A Schur complement for hard-core bosons on a graph of seven sites and 15 bonds

The bonds ⟨ij⟩ are 1–2, 1–3, 1–4, 2–3, 2–4, 2–5, 2–6, 3–4, 3–6, 3–7, 4–5, 4–6, 4–7, 5–6, 6–7. N bosons, at most one to a site, have H = Σ [V nᵢnⱼ − t(bᵢ†bⱼ + bⱼ†bᵢ)]. Enclose the lowest eigenvalue E₀ for
  (a) N = 4; t = 2 on 2–3, 2–4, 2–6, 3–4, 3–6, 4–6 and 1 elsewhere; V = 8 on 2–3, 2–6, 3–6, 4 on 1–2, 1–3, 2–5, 3–7, 5–6, 6–7 and 6 elsewhere
  (b) N = 4; t = 1; V = 3

Bounds, including intermediate ones, are rounded outwards (lower ones down, upper ones up). Percentages come from the rounded numbers as printed.

(a) No off-diagonal element is positive, so by Perron–Frobenius some ground state is nonnegative and has every symmetry. Up to the site permutations (1 5 7)(2 6 3) and (1 5)(3 6), the amplitudes (with their weights) are ψ₁ on 1111000 (3), ψ₂ on 1110100 (6), ψ₃ on 1110010 (3), ψ₄ on 1101100 (3), ψ₅ on 1101010 (6), ψ₆ on 1101001 (6), ψ₇ on 1100101 (3), ψ₈ on 1100011 (3), ψ₉ on 1001101 (1), ψ₁₀ on 0111010 (1). The weight w counts the configurations that share an amplitude. H is symmetric for the squared norm Σ wψ², and ⟨H⟩ = Σ wψ(Hψ)/Σ wψ². On the amplitudes, H acts as
  (Hψ)₁ = 34ψ₁ − 2ψ₂ − 2ψ₃ − 4ψ₅ − 2ψ₆
  (Hψ)₂ = −ψ₁ + 18ψ₂ − ψ₃ − 2ψ₄ − ψ₅ − 2ψ₆ − ψ₇ − 2ψ₈
  (Hψ)₃ = −2ψ₁ − 2ψ₂ + 32ψ₃ − 4ψ₅ − 2ψ₈ − ψ₁₀
  (Hψ)₄ = −4ψ₂ + 26ψ₄ − 2ψ₅ − 4ψ₆ − ψ₇
  (Hψ)₅ = −2ψ₁ − ψ₂ − 2ψ₃ − ψ₄ + 28ψ₅ − 2ψ₆ − ψ₈ − ψ₁₀
  (Hψ)₆ = −ψ₁ − 2ψ₂ − 2ψ₄ − 2ψ₅ + 20ψ₆ − ψ₇ − 2ψ₈ − ψ₉
  (Hψ)₇ = −2ψ₂ − ψ₄ − 2ψ₆ + 4ψ₇ − 2ψ₈ − 2ψ₉
  (Hψ)₈ = −4ψ₂ − 2ψ₃ − 2ψ₅ − 4ψ₆ − 2ψ₇ + 16ψ₈
  (Hψ)₉ = −6ψ₆ − 6ψ₇ + 18ψ₉
  (Hψ)₁₀ = −3ψ₃ − 6ψ₅ + 42ψ₁₀

Single out ψ₇, which has the lowest diagonal entry. Call its index a, and write Hₐₖ for the coefficient of ψₖ in (Hψ)ₐ. The block Q of the other amplitudes has no positive off-diagonal element. So for any positive vector u, it exceeds the diagonal matrix of the ratios dₖ = (Qu)ₖ/uₖ by a sum of squares. Eliminating those amplitudes then proves H ≥ E, if E is below every dₖ and Σₖ HₐₖHₖₐ/(dₖ − E) ≤ Hₐₐ − E. With u = (1, …, 1) the ratios are 24, 9, 21, 16, 18, 10, 4, 12, 33, and E = 0.98 passes:
  2/(9 − 0.98) + 1/(16 − 0.98) + 2/(10 − 0.98) + 4/(4 − 0.98) + 12/(12 − 0.98) ≤ 2.9512 ≤ 4 − 0.98 = 3.02.

With u = (1, 2, 1, 2, 1, 2, 3, 5, 1) the ratios are 20, 19/2, 15, 17, 12, 9, 28/3, 78/5, 33, and E = 1.96 passes:
  2/(19/2 − 1.96) + 1/(17 − 1.96) + 2/(9 − 1.96) + 4/(28/3 − 1.96) + 12/(78/5 − 1.96) ≤ 2.0381 ≤ 4 − 1.96 = 2.04.

For an upper bound, ψ = (1, 4, 1, 3, 1, 4, 29, 7, 12, 0) has Hψ = (12, 12, 4, 15, 2, 8, 59, 18, 18, −9) and ⟨H⟩ = (36 + 288 + 12 + 135 + 12 + 192 + 5133 + 378 + 216)/(3 + 96 + 3 + 27 + 6 + 96 + 2523 + 147 + 144) = 2134/1015 ≤ 2.1025. Second-order perturbation theory, Hₐₐ − Σₖ HₐₖHₖₐ/(Hₖₖ − Hₐₐ), gives 4 − 1/7 − 1/22 − 1/8 − 1/3 − 6/7 ≈ 2.496, provably too high.

Hence 1.96 ≤ E₀ ≤ 2.1025, a gap of 2.4% of the trial energy's depth below the best unsymmetrized configuration (at 8). Numerically (uncertified) E₀ ≈ 2.0890, so the lower bound has 91% of the slack.

(b) Now
  (Hψ)₁ = 18ψ₁ − 2ψ₂ − ψ₃ − 2ψ₅ − 2ψ₆
  (Hψ)₂ = −ψ₁ + 11ψ₂ − ψ₃ − ψ₄ − ψ₅ − ψ₆ − ψ₇ − ψ₈
  (Hψ)₃ = −ψ₁ − 2ψ₂ + 15ψ₃ − 2ψ₅ − 2ψ₈ − ψ₁₀
  (Hψ)₄ = −2ψ₂ + 15ψ₄ − 2ψ₅ − 2ψ₆ − ψ₇
  (Hψ)₅ = −ψ₁ − ψ₂ − ψ₃ − ψ₄ + 14ψ₅ − 2ψ₆ − ψ₈ − ψ₁₀
  (Hψ)₆ = −ψ₁ − ψ₂ − ψ₄ − 2ψ₅ + 11ψ₆ − ψ₇ − ψ₈ − ψ₉
  (Hψ)₇ = −2ψ₂ − ψ₄ − 2ψ₆ + 4ψ₇ − 2ψ₈ − ψ₉
  (Hψ)₈ = −2ψ₂ − 2ψ₃ − 2ψ₅ − 2ψ₆ − 2ψ₇ + 9ψ₈
  (Hψ)₉ = −6ψ₆ − 3ψ₇ + 9ψ₉
  (Hψ)₁₀ = −3ψ₃ − 6ψ₅ + 18ψ₁₀

Single out ψ₇. With u = (4, 10, 6, 7, 6, 12, 19, 25, 4) the ratios are 5/2, 28/5, 2, 7, 5/3, 55/12, 103/19, 153/25, 9/2, and E = 1.21 passes:
  2/(28/5 − 1.21) + 1/(7 − 1.21) + 2/(55/12 − 1.21) + 4/(103/19 − 1.21) + 3/(153/25 − 1.21) ≤ 2.7821 ≤ 4 − 1.21 = 2.79.

For an upper bound, ψ = (2, 5, 3, 4, 3, 6, 21, 10, 13, 2) has Hψ = (5, 6, 5, 11, 4, 5, 25, 14, 18, 9) and ⟨H⟩ = (30 + 180 + 45 + 132 + 72 + 180 + 1575 + 420 + 234 + 18)/(12 + 150 + 27 + 48 + 54 + 216 + 1323 + 300 + 169 + 4) = 2886/2303 ≤ 1.2532. Second-order perturbation theory gives 4 − 2/7 − 1/11 − 2/7 − 4/5 − 3/5 ≈ 1.938, provably too high.

Hence 1.21 ≤ E₀ ≤ 1.2532, a gap of 0.91% of the trial energy's depth below the best unsymmetrized configuration (at 6). Numerically E₀ ≈ 1.2459, so the lower bound has 83% of the slack.